Building a superpotential for a sum of two powers in four dimensions, one function at a time

In the continuum in four dimensions, H = −∇² + V(r) (ħ = 1, mass ½), with V(r) = √r − 15/√r. Bound the lowest level E with ℓ = 0 and with ℓ = 2 by factorizing H. Errors are relative to the kinetic energy.

Bounds are rounded outwards (lower ones down, upper ones up). Errors come from the printed numbers, unless stated otherwise.

For ℓ = 0 and any φ(r), let A = d/dr − 3/(2r) + φ. On reduced radial functions H = A†A + L, where L = V + φ′ + 3φ/r − φ², so E ≥ inf L (Barta), as A†A ≥ 0. If the solution of Au = 0 has a finite norm and energy, it gives the upper bound ⟨L⟩. Maximizing inf L is a convex problem. Of 29 candidate terms, each step adds the one that does best and can be rounded and proved in interval arithmetic, with near ties going to the shorter formula. A few of the others, picked by rank, are compared with it, using unrounded and uncertified optima. The tables give each step's bounds, L at a few radii, and the time to round and prove the lower bound. Errors are measured from the middle of the node count's interval.

1. Alone, a constant leaves an error of 17%. Using 1/(2 + r) instead would make it 2.1 times as large, and using 1/r^(1/4) instead would make it 2.1 times as large. With φ = 2.2, L = 6.6/r − 15/√r − 4.84 + √r ≥ −12.51, tightest at r ≈ 0.71. Here u = r^(3/2) exp(−2.2r).
2. Adding 1/(0.5 + r) removes 94% of the error. That gain would be 96% as large with r/√(1 + r²), 87% with r e^(−0.25r²) and under 1% with 1/r. With φ = 2.92 − 1.058/(0.5 + r), L = 8.76/r − 15/√r − 8.5264 + √r − 3.174/(r(0.5 + r)) + 6.17872/(0.5 + r) − 0.061364/(0.5 + r)² ≥ −11.795, tightest at r ≈ 0.22 and 0.92. Here u = r^(3/2) (0.5 + r)^(1.058) exp(−2.92r).
3. Adding r/(1 + r²) removes 86% of the error. That gain would be 99% as large with r e^(−r), 66% with 1/(2 + r) and under 1% with 1/r^(1/4). With φ = 3.15 − 1.178/(0.5 + r) − 0.275r/(1 + r²), L = 9.45/r − 15/√r − 9.9225 + √r − 3.534/(r(0.5 + r)) + 7.4214/(0.5 + r) − 1.1/(1 + r²) + 1.7325r/(1 + r²) − 0.209684/(0.5 + r)² − 0.6479r/((0.5 + r)(1 + r²)) + 0.474375r²/(1 + r²)² ≥ −11.7562, tightest at r ≈ 0.29, 0.63 and 1.2.

A validated node count gives −11.7499296 < E < −11.7499295, with a kinetic energy near 4.53.
step | lower | error | upper | error | L(0.2) | L(0.49) | L(0.84) | L(1.3) | L(2) | time
1 | −12.51 | 17% | −11.663 | 1.9% | −4.93 | −12.10 | −12.43 | −11.78 | −10.73 | 7 ms
2 | −11.795 | 0.99% | −11.74917 | 0.017% | −11.790 | −11.742 | −11.791 | −11.746 | −11.512 | 20 ms
3 | −11.7562 | 0.14% | −11.749880 | 0.0011% | −11.7201 | −11.7550 | −11.7552 | −11.7558 | −11.7164 | 50 ms

Refitting without one term multiplies the final unrounded error by 90 (a constant), 60 (1/(0.5 + r)) and 7.2 (r/(1 + r²)). At step 3 the dual optimum (uncertified), the lowest-energy distribution that these terms can't rule out, puts probabilities 0.11, 0.40 and 0.49 at r ≈ 0.301, 0.606 and 1.28. Its ⟨r⟩ ≈ 0.903 and ⟨V⟩ ≈ −16.3 compare with the true 0.900 and −16.3.

For ℓ = 2, L = V + φ′ + 7φ/r − φ².

1. Alone, a constant leaves an error of 8.1%. Using 1/(10 + r) instead would make it 1.6 times as large, and using e^(−0.1r) instead would make it 1.7 times as large. With φ = 1.7, L = 11.9/r − 15/√r − 2.89 + √r ≥ −6.14, tightest at r ≈ 2.0. Here u = r^(7/2) exp(−1.7r).
2. Adding r e^(−0.2r) removes 94% of the error. That gain would be 99% as large with r/(25 + r²). With φ = 0.9 + 0.577r e^(−0.2r), L = 6.3/r − 15/√r − 0.81 + √r + 4.616e^(−0.2r) − 1.154r e^(−0.2r) − 0.332929r²e^(−0.4r) ≥ −5.913, tightest at r ≈ 1.2 and 2.7. Here u = r^(7/2) exp(−0.9r + 14.425e^(−0.2r) + 2.885r e^(−0.2r)).
3. Adding r e^(−0.04r²) removes 80% of the error. That gain would be 80% as large with r^(1/4). With φ = 0.834 + 0.959r e^(−0.2r) − 0.2601r e^(−0.04r²), L = 5.838/r − 15/√r − 0.695556 + √r + 7.672e^(−0.2r) − 1.791412r e^(−0.2r) − 2.0808e^(−0.04r²) + 0.4338468r e^(−0.04r²) + 0.020808r²e^(−0.04r²) − 0.919681r²e^(−0.4r) + 0.4988718r²e^(−0.04r(5 + r)) − 0.06765201r²e^(−0.08r²) ≥ −5.9019, tightest at r ≈ 1.3, 2.5 and 5.1.

A validated node count gives −5.8991745 < E < −5.8991744, with a kinetic energy near 2.96.
step | lower | error | upper | error | L(0.8) | L(1.5) | L(2.2) | L(3) | L(4) | time
1 | −6.14 | 8.1% | −5.868 | 1.1% | −3.89 | −5.98 | −6.11 | −5.85 | −5.42 | 6 ms
2 | −5.913 | 0.47% | −5.89865 | 0.018% | −5.819 | −5.907 | −5.907 | −5.907 | −5.810 | 20 ms
3 | −5.9019 | 0.092% | −5.899159 | 0.00052% | −5.8380 | −5.9003 | −5.9012 | −5.9000 | −5.8958 | 50 ms

At step 3 the dual optimum (uncertified), the lowest-energy distribution that these terms can't rule out, puts probabilities 0.239, 0.737 and 0.024 at r ≈ 1.26, 2.50 and 5.11. Its ⟨r⟩ ≈ 2.27 and ⟨V⟩ ≈ −8.86 compare with the true 2.27 and −8.86.

These factorizations alone put the excitation energy between 5.8479 and 5.8571.